Casimir bounds for Cr₇ as a 7-site fragment of the face-centred cubic lattice

All 7 sites are Cr³⁺ (s = 3/2). H = Σ J Sᵢ·Sⱼ over 10 bonds (model values, cm⁻¹):
J = 16 on 1–2, 1–3, 2–3, 2–5, 3–4, 3–5, 3–6, 5–6, 5–7, 6–7
Bound E₀, the lowest of its 16,384 energies, by splitting H into solvable pieces.

Bounds are rounded outwards (lower ones down, upper ones up). Gaps, the slack and its shares come from the printed numbers.

If H is a sum of pieces, E₀ is at least the sum of their lowest eigenvalues. S(A) sums the spins on the sites A, so S(A)² = Σ s(s+1) + 2Σ Sᵢ·Sⱼ. Two such spins of sizes a and b, coupled to c (written a ⊗ b → c), have S(A)·S(B) = [c(c+1) − a(a+1) − b(b+1)]/2.

Minimizing each bond, E₀ ≥ −10×16×(3/2)×(3/2 + 1) = −600. That would need S₃·S(1,2,4,5,6) = −5×3.75 = −18.75, below its minimum −12.75.

A star is a site with some of its neighbours. A linear program shares the couplings among stars:
  16 S₃·S(1,2,4,5,6) ≥ −16×(3/2)×(15/2 + 1) = −204
  16 S₂·S(1,5) ≥ −16×(3/2)×(3 + 1) = −96
  8 S₅·S(6,7) ≥ −8×(3/2)×(3 + 1) = −48
  8 S₆·S(5,7) ≥ −8×(3/2)×(3 + 1) = −48
  8 S₇·S(5,6) ≥ −8×(3/2)×(3 + 1) = −48
Pairs in several pieces get their full J: 2×8 = 16 on 5–6, 5–7, 6–7. So E₀ ≥ −204 − 96 − 48 − 48 − 48 = −444. No weights do better: ⟨Sᵢ·Sⱼ⟩ = −3.75 on 1–2, 3–4; −2.25 on 1–3, 2–3, 2–5, 3–5, 3–6; −3 on 5–6, 5–7, 6–7 obeys all such inequalities at this energy. But it makes S(5,6,7)² = 11.25 + 2×(−3×3) = −6.75, below its minimum 0.75.

Adding triangles:
  8 S₃·S(1,4,6) ≥ −8×(3/2)×(9/2 + 1) = −66
  8 S₃·S(4,5,6) ≥ −8×(3/2)×(9/2 + 1) = −66
  4 S(1,2,3)² ≥ 4×(1/2)×(3/2) = 3
  8 S₂·S(1,5) ≥ −8×(3/2)×(3 + 1) = −48
  4 S(2,3,5)² ≥ 4×(1/2)×(3/2) = 3
  8 S(5,6,7)² ≥ 8×(1/2)×(3/2) = 6
Pairs in several pieces get their full J: 2×8 = 16 on 1–2, 1–3, 2–3, 2–5, 3–4, 3–5, 3–6. Subtract the squares' s(s+1) terms, 48×3.75 = 180. So E₀ ≥ −66 − 66 + 3 − 48 + 3 + 6 − 180 = −348. Bicliques such as S(1,5)·S(2,3) gain nothing.

S(A)², S(B)² and S(A)·S(B) commute, so mixed pieces are solvable too, bonded or not:
  16 S₃·S(1,2,4,5,6) + 2.25 S(1,2,4,5,6)² is least at 3/2 ⊗ 9/2 → 3: 16×(−8.25) + 2.25×24.75 = −76.3125
  −4.5 S₄·S(1,2,5,6) + S(1,2,5,6)² is least at 3/2 ⊗ 3 → 9/2: −4.5×4.5 + 12 = −8.25
  4.5 S(2,6)·S(5,7) + 0.75 S(2,6)² + 4.5 S(5,7)² is least at 3 ⊗ 2 → 1: 4.5×(−8) + 0.75×12 + 4.5×6 = 0
  −3 S₁·S(5,6) + 0.75 S(5,6)² is least at 3/2 ⊗ 3 → 9/2: −3×4.5 + 0.75×12 = −4.5
  5 S₂·S(1,5) − 1.75 S(1,5)² is least at 3/2 ⊗ 3 → 3/2: 5×(−6) − 1.75×12 = −51
  −4.5 S₂·S(6,7) + 2.25 S(6,7)² is least at 3/2 ⊗ 1 → 5/2: −4.5×1.5 + 2.25×2 = −2.25
  −3.5 S₆·S(1,2) + 2.25 S(1,2)² is least at 3/2 ⊗ 1 → 5/2: −3.5×1.5 + 2.25×2 = −0.75
  7 S₇·S(5,6) + 1.75 S(5,6)² is least at 3/2 ⊗ 3 → 3/2: 7×(−6) + 1.75×12 = −21
Pairs in several pieces get their full J: 5 + 2×4.5 + 2 = 16 on 1–2, 2–5; 4.5 − 4.5 = 0 on 1–4, 2–4, 2–7, 4–5, 4–6; 4.5 + 2 − 3 − 3.5 = 0 on 1–5, 1–6; 4.5 + 2 + 1.5 − 3.5 − 4.5 = 0 on 2–6; 2×4.5 + 3.5 + 2 + 1.5 = 16 on 5–6; 9 + 7 = 16 on 5–7; 7 + 2×4.5 = 16 on 6–7. Subtract the squares' s(s+1) terms, 36.25×3.75 = 135.9375. So E₀ ≥ −76.3125 − 8.25 − 4.5 − 51 − 2.25 − 0.75 − 21 − 135.9375 = −300.

Any state's mean energy bounds E₀ from above. A collinear state with 2, 3, 7 down frustrates 2–3, 5–6 and gives −8×36 + 2×36 = −216. In a coupled state Sᵢ acts as gᵢS(A) (projection theorem), with g = 1 at first. Joining A to B adds the energy K times the product S(A)·S(B), where K = Σ J gᵢgⱼ over the bonds between them:
  Align S(1,5) to 3: g = 1/2.
  Align S(3,7) to 3: g = 1/2.
  Align S(4,6) to 3: g = 1/2.
  S(1,5) with S₂, 3 ⊗ 3/2 → 3/2: product (3.75 − 12 − 3.75)/2 = −6, K = 2×16×(1/2) = 16, energy −96; g scales by (12 − 6)/3.75 = 8/5 and −3/5.
  S(1,2,5) with S(4,6), 3/2 ⊗ 3 → 9/2: product (24.75 − 3.75 − 12)/2 = 4.5, K = 16×(1/2)×(4/5) = 6.4, energy 28.8; g scales by (3.75 + 4.5)/24.75 = 1/3 and 2/3.
  S(1,2,4,5,6) with S(3,7), 9/2 ⊗ 3 → 3/2: product (3.75 − 24.75 − 12)/2 = −16.5, K = 3×16×(4/15)×(1/2) + 16×(−1/5)×(1/2) + 3×16×(1/3)×(1/2) = 12.8, energy −211.2.
So E₀ ≤ −96 + 28.8 − 211.2 = −278.4, with S = 3/2.

method | certified E₀ | relative gap to −286.34
10 bonds | ≥ −600.00 | 110%
+ 47 stars | ≥ −444.00 | 55%
+ 4 triangles | ≥ −348.00 | 22%
+ 3 bicliques | ≥ −348.00 | 22%
8 pieces as above | ≥ −300.00 | 4.8%
best mixed pieces found (0.1 s) | ≥ −298.51 | 4.3%
SDP, ⟨O†O⟩ ≥ 0 for O linear in the spins (21 moments, <0.1 s) | ≥ −366.98 | 28%
SDP, O quadratic (252 moments, <0.1 s) | ≥ −288.49 | 0.75%
collinear | ≤ −216.00 | 25%
coupled | ≤ −278.40 | 2.8%
diagonalization (blocks ≤ 426, 0.2 s) | −286.35 to −286.34 | 0

Uncertified ⟨Sᵢ·Sⱼ⟩ in the ground state (coupled state in brackets): −2.88 (−3.00) on 1–2, −2.08 (−2.20) on 1–3, 1.13 (1.65) on 2–3, −2.92 (−3.00) on 2–5, −2.80 (−2.75) on 3–4, −1.77 (−2.20) on 3–5, −2.59 (−2.75) on 3–6, 1.14 (1.80) on 5–6, −2.32 (−2.20) on 5–7, −2.82 (−2.75) on 6–7. The last split's slack, −286.34 + 300 = 13.66, divides among its pieces by how far their means in that state (from unrounded correlations) exceed their minima:
piece | mean | minimum | share
4.5 S(2,6)·S(5,7) + 0.75 S(2,6)² + 4.5 S(5,7)² | 3.06 | 0 | 22%
−4.5 S₂·S(6,7) + 2.25 S(6,7)² | 0.07 | −2.25 | 17%
7 S₇·S(5,6) + 1.75 S(5,6)² | −18.83 | −21 | 16%
−3 S₁·S(5,6) + 0.75 S(5,6)² | −2.97 | −4.5 | 11%
−3.5 S₆·S(1,2) + 2.25 S(1,2)² | 0.73 | −0.75 | 11%
5 S₂·S(1,5) − 1.75 S(1,5)² | −49.7 | −51 | 10%
−4.5 S₄·S(1,2,5,6) + S(1,2,5,6)² | −7.05 | −8.25 | 9%
16 S₃·S(1,2,4,5,6) + 2.25 S(1,2,4,5,6)² | −75.72 | −76.3125 | 4%

Diagonalization finds S = 3/2 for the ground state. It puts other total spins, led by 1/2, above −276.30, so at least 10.04 cm⁻¹ higher.